Weighted clusters for the spin-1 bilinear-biquadratic model on the breathing pyrochlore lattice, J = (1, 0.3), b = −2

Spins 1 sit on the infinite breathing pyrochlore lattice. Its 3D cell has four sites (A1 to A4), and A2(0,0,1) is A2 shifted by (0,0,1) cells. Each cell's twelve bonds form two symmetry classes:
class 1, J₁ = 1: A1–A2, A1–A3, A1–A4, A2–A3, A2–A4, A3–A4 (making tetrahedra)
class 2, J₂ = 0.3: A1–A2(0,0,1), A1–A3(0,−1,0), A1–A4(−1,0,0), A2–A3(0,−1,−1), A2–A4(−1,0,−1), A3–A4(−1,1,0) (making tetrahedra)
H = Σ J [Sᵢ·Sⱼ + b (Sᵢ·Sⱼ)²] counts each bond once, with b = −2 and ħ = 1. Bound the ground-state energy per site, e.

Bounds are rounded outwards (lower ones down, upper ones up), and a tiny safety margin can shift even round values. Gaps and percentages come from the printed numbers.

Let c₁, c₂ be the means of ⟨S·S⟩ over each class and q₁, q₂ those of ⟨(S·S)²⟩ over each class. Then e = 1.5 c₁ + 0.45 c₂ − 3q₁ − 0.9 q₂. One bond has S·S = −2, −1, 1 at total spin 0, 1, 2, with levels −10, −3, −1 in class 1; −3, −0.9, −0.3 in class 2. Term by term, e ≥ −(3/2) × 10 − (3/2) × 3 = −19.5000.

Any state bounds e from above. These repeat a unit along the given cell vectors, perhaps with commuting or disjoint gates on top, so that interval arithmetic can evaluate them on the infinite lattice.
optimized unit | repeated by | e ≤
four unentangled spins | (1,0,0) (0,1,0) (0,0,1) | −7.8 + 10⁻⁶
one 8-site cluster | (1,0,0) (1,−1,1) (0,1,1) | −10.2041
one 8-site cluster joined by two 3-site gates | (1,0,0) (0,1,2) (0,1,0) | −10.2041

For Anderson's cluster bound, spread one cell's total couplings, 6 for c₁, 1.8 for c₂, −12 for q₁ and −3.6 for q₂, over the matching terms in a cluster, to make an operator W. Averaged over its symmetry copies, ⟨W⟩ = 4e in the ground state, so e ≥ λ/4 for its lowest eigenvalue λ. The weights can be tuned, and other terms added with weights that cancel over equivalent places, since neither changes that average. These are six of 34 clusters tried with tuned weights, each the best trade-off of bound and simplicity in its size range, except V, picked as a weaker contrast:
I, a class-1 triangle with one of its ten neighbours: A1, A2, A4, A3(0,−1,−1)
II, A1 with four of its six neighbours: A1, A2, A3, A4, A2(0,0,1)
III, A1 with its six neighbours: A1, A2, A3, A4, A2(0,0,1), A3(0,−1,0), A4(−1,0,0)
IV, A1 with its six neighbours and one further site: A1, A2, A3, A4, A2(0,0,1), A3(0,−1,0), A4(−1,0,0), A1(0,0,1)
V, a class-1 bond with four of its eight neighbours and two further sites: A1, A2, A3, A4, A1(0,0,−1), A2(0,0,1), A3(1,−1,0), A4(−1,1,0)
VI, a class-2 bond with its eight neighbours: A1, A2(0,0,1), A3(0,−1,0), A4(−1,0,0), A2, A1(0,0,1), A3, A4, A3(0,0,1), A4(0,0,1)

The table has certified lower bounds on e, with the number of free weights in brackets. The gap is from a row's best bound to the best trial state's energy, relative to 5.0041, that state's depth below the infinite-temperature energy −5.2.
cluster | sites | bonds by class | equal weights | tuned weights | added pair terms | added four-site terms | gap | seconds
I | 4 | 3+1 | −12.6256 | −11.7001 (2) | none free | none free | 30% | <0.1
II | 5 | 6+1 | −11.4596 | −10.7409 (6) | none free | −10.7409 (7) | 11% | 0.2
III | 7 | 6+6 | −10.9966 | −10.3289 (4) | none free | none free | 2.5% | 0.3
IV | 8 | 7+6 | −11.6679 | −10.3274 (14) | −10.3212 (24) | −10.3202 (69) | 2.3% | 8
V | 8 | 6+4 | −10.6335 | −10.6335 (2) | none free | −10.6335 (3) | 8.6% | 0.3
VI | 10 | 12+6 | −10.8451 | −10.3122 (10) | −10.3073 (16) | not run | 2.1% | 15
On VI, tuned weights close 83% of the gap from −10.8451 and added pair terms 0.76%. The 7 sites of III beat the 8 of V by 0.3046.

Number the sites of III from 1 to 7. Each row's terms share its weight evenly.
for | terms | equal weight | mean in a ground state of that W | tuned weight
c₁ | 1–2, 1–3, 1–4 | 3 | −0.651 | −5.4
c₁ | 2–3, 2–4, 3–4 | 3 | −0.665 | 11.4
c₂ | 1–5, 1–6, 1–7 | 0.9 | −0.071 | 1.4
c₂ | 5–6, 5–7, 6–7 | 0.9 | −0.660 | 0.4
q₁ | 1–2, 1–3, 1–4 | −6 | 2.641 | −19.3
q₁ | 2–3, 2–4, 3–4 | −6 | 2.666 | 7.3
q₂ | 1–5, 1–6, 1–7 | −1.8 | 1.527 | −4
q₂ | 5–6, 5–7, 6–7 | −1.8 | 2.660 | 0.4
Equal weights let q₂ be 1.527 on 1–5 but 2.660 on the equivalent 5–6. Tuning gives these two terms the weights −1.3 and 0.13, and both means become 1.610 in a mixture of the tuned W's lowest states. For total Sᶻ = 0, 1, 2, 3, 4, W's lowest levels are −41.3333, −41.3115, −41.3115, −41.3115, −40.4000, and no other sector goes below the least of them. With these rounded weights, interval Cholesky factorization proves W ≥ −41.3334, so e ≥ −10.3334. The table's −10.3289 comes from a separate certificate, with the weights tuned to seven decimals.

The best lower bound is the table's entry for VI with added pair terms, whose certificate isn't printed. So −10.3073 ≤ e ≤ −10.2041, which is 2.4041 to 2.5073 below the unentangled state's −7.8.
uncertified mean | optimum of cluster VI | best trial state | difference × coefficient in e
c₁ | −0.6455 | −0.6662 | −0.0311
c₂ | −0.1122 | −0.0066 | 0.0475
q₁ | 2.6324 | 2.6654 | −0.0990
q₂ | 1.5457 | 1.3397 | 0.1854
The last column adds up to 0.1028, which differs from cluster VI's gap of 0.1032 owing to rounding.

Retuning cluster IV, without added terms, at other values of b gives these bounds, beside its uncertified means:
b | e ≥ | c₁ | c₂ | q₁ | q₂
−3.5 | −17.3196 | −0.63 | −0.12 | 2.62 | 1.65
−3 | −14.9878 | −0.63 | −0.12 | 2.62 | 1.64
−2.5 | −12.6569 | −0.63 | −0.13 | 2.62 | 1.62
−1.5 | −8.0003 | −0.64 | −0.14 | 2.62 | 1.59
−1 | −5.6778 | −0.65 | −0.16 | 2.62 | 1.56
0 | −1.1310 | −0.63 | −0.43 | 1.72 | 1.56
Used as a trial state at another b, the original ground state has energy e + (1.5 q₁ + 0.45 q₂)(b + 2), which can't be below that row's bound. Since e ≤ −10.2041, b = 0 gives 1.5 q₁ + 0.45 q₂ ≥ (−1.1310 + 10.2041)/2 ≥ 4.536 and b = −3.5 gives 1.5 q₁ + 0.45 q₂ ≤ (−17.3196 + 10.2041)/(−1.5) ≤ 4.744.